24 particles with the Yukawa repulsion exp(−2r)/r in a periodic 3D cell

24 identical classical particles lie in a periodic cell of volume 24, which is a right prism over a 60° rhombus, with c/a = √(8/3). They and their images interact by v(r) = exp(−2r)/r. Enclose e₀, the least value of the energy per particle e.

Bounds, including those on the frustration, are rounded outwards (lower ones down, upper ones up). Gaps come from the printed bounds.

The edges are 2.57, 2.57, 4.196, and the wave exp(2πik·x) with indices (n₁ n₂ n₃) has k² = q/158.493, where q = 32n₁² + 32n₂² + 9n₃² − 32n₁n₂. Take Ewald's split v = s + w with s = ∫ exp(−τr²) exp(−1/τ) dτ/√(πτ) over τ > π, and let a hat denote the Fourier transform. Then e = b + ½ Σ s(r) + ½ Σ m ŵ(k). The first sum is over a particle's partners and images, averaged over particles, and the second over k ≠ 0, with m = |Σ exp(2πik·x)|²/576. The constant is b = [ŵ(0) − w(0)]/2 = 0.840122. Both sums are nonnegative, so e₀ ≥ 0.8401.

A Bravais lattice fits if its reciprocal basis has integer indices with determinant ±24. The best found are:
basis | q | first three r (partners) | ½ Σ s | ½ Σ m ŵ | e, at most
(1 2 3) (2 0 3) (2 0 −3) | 177, 209, 209 | 1.101 (8), 1.113 (2), 1.285 (2) | 0.020865 | 0.020398 | 0.88139
(2 2 2) (1 −1 −3) (1 2 −3) | 164, 177, 177 | 1.02 (2), 1.042 (2), 1.097 (2) | 0.02338 | 0.02278 | 0.88629
(2 0 −2) (1 2 3) (1 2 −3) | 164, 177, 177 | 1.02 (4), 1.113 (2), 1.205 (4) | 0.02388 | 0.02301 | 0.88702
(2 2 −2) (1 −1 −3) (1 0 4) | 164, 177, 176 | 1.02 (2), 1.042 (2), 1.047 (2) | 0.02423 | 0.02323 | 0.88759
None of 304 numerical descents beats the first.

Following Delsarte and Yudin, move a function g(x) = Σ g_k cos(2πk·x)/24 from the first sum to the second. Both stay nonnegative if g lies below s summed over images and g_k ≥ −ŵ(k), and the bound rises by [g₀ − g(0)]/2. Linear programs find g, and Taylor bounds on boxes prove the inequality. Gaps are relative to the 0.0413 between b and the upper bound. Unused waves have g_k = 0, so their ½ Σ m ŵ is dropped, which is listed for the best trial on the same scale. The relaxed (dual) optimum can give an unused wave an impossible m ≤ −0.002, and the first with k² < 5.5 is named.
q up to | waves | lower bound | gap | dropped | violated | seconds
41 | 22 | 0.8445 | 89% | 49% | m(1 1 2) = −0.30 | 0.2
113 | 66 | 0.8583 | 56% | 49% | m(2 2 0) = −0.033 | 0.2
177 | 134 | 0.8665 | 36% | 22% | m(3 2 2) = −0.077 | 0.3
384 | 378 | 0.88041 | 2.4% | under 0.1% | m(4 2 1) = −0.067 | 1.1
576 | 700 | 0.88081 | 1.4% | under 0.1% | m(5 3 0) = −0.021 | 3.7
761 | 1098 | 0.88087 | 1.3% | under 0.1% | m(5 5 0) = −0.031 | 7.0
So 0.88087 ≤ e₀ ≤ 0.88139.

Some waves of the best certificate, with m averaged over those related by symmetry (uncertified; 0 means zero within the solvers' tolerance):
indices | number | q | k | ŵ | ŵ + g_k | m, relaxed | m, trial
(0 0 1) | 2 | 9 | 0.238 | 1.23 | 1.25 | 0 | 0
(1 1 0) | 6 | 32 | 0.449 | 0.405 | 0.412 | 0 | 0
(0 0 2) | 2 | 36 | 0.477 | 0.345 | 0.351 | 0 | 0
(2 1 0) | 6 | 96 | 0.778 | 0.0488 | 0.0332 | 0 | 0
(2 1 1) | 12 | 105 | 0.814 | 0.0378 | 0.0230 | 0 | 0
(1 1 3) | 12 | 113 | 0.844 | 0.0303 | 0.0191 | 0 | 0
(2 2 0) | 6 | 128 | 0.899 | 0.0201 | 0.00760 | 0 | 0
(2 1 2) | 12 | 132 | 0.913 | 0.0181 | 0.00635 | 0 | 0
(2 2 1) | 12 | 137 | 0.930 | 0.0159 | 0.00499 | 0 | 0
(0 0 4) | 2 | 144 | 0.953 | 0.0132 | 0.00710 | 0 | 0
(2 2 2) | 12 | 164 | 1.017 | 0.00790 | 0.00060 | 0 | 0
(1 1 4) | 12 | 176 | 1.054 | 0.00584 | 0 | 0.069 | 0
(2 1 3) | 12 | 177 | 1.057 | 0.00569 | 0 | 0.27 | 0.33
(2 2 3) | 12 | 209 | 1.148 | 0.00259 | 0 | 0.27 | 0.33
(3 2 0) | 12 | 224 | 1.189 | 0.00180 | 0 | 0.27 | 0.33
(0 0 5) | 2 | 225 | 1.191 | 0.00176 | 0 | 0.025 | 0
(3 2 1) | 24 | 233 | 1.212 | 0.00145 | 0 | 0.073 | 0
(2 1 4) | 12 | 240 | 1.231 | 0.00123 | 0.00017 | 0 | 0
(1 1 5) | 12 | 257 | 1.273 | 0.000824 | 0 | 0.0022 | 0
(3 2 2) | 24 | 260 | 1.281 | 0.000768 | 0 | 0.018 | 0
Over all waves, and from unrounded values, the trial's ½ Σ (ŵ + g_k) m is under 1% of the gap, and its pairs' s − g is the rest.

The infinite fcc crystal has e = 0.88017. This cell provably frustrates it, by between 0.00070 and 0.0013 per particle.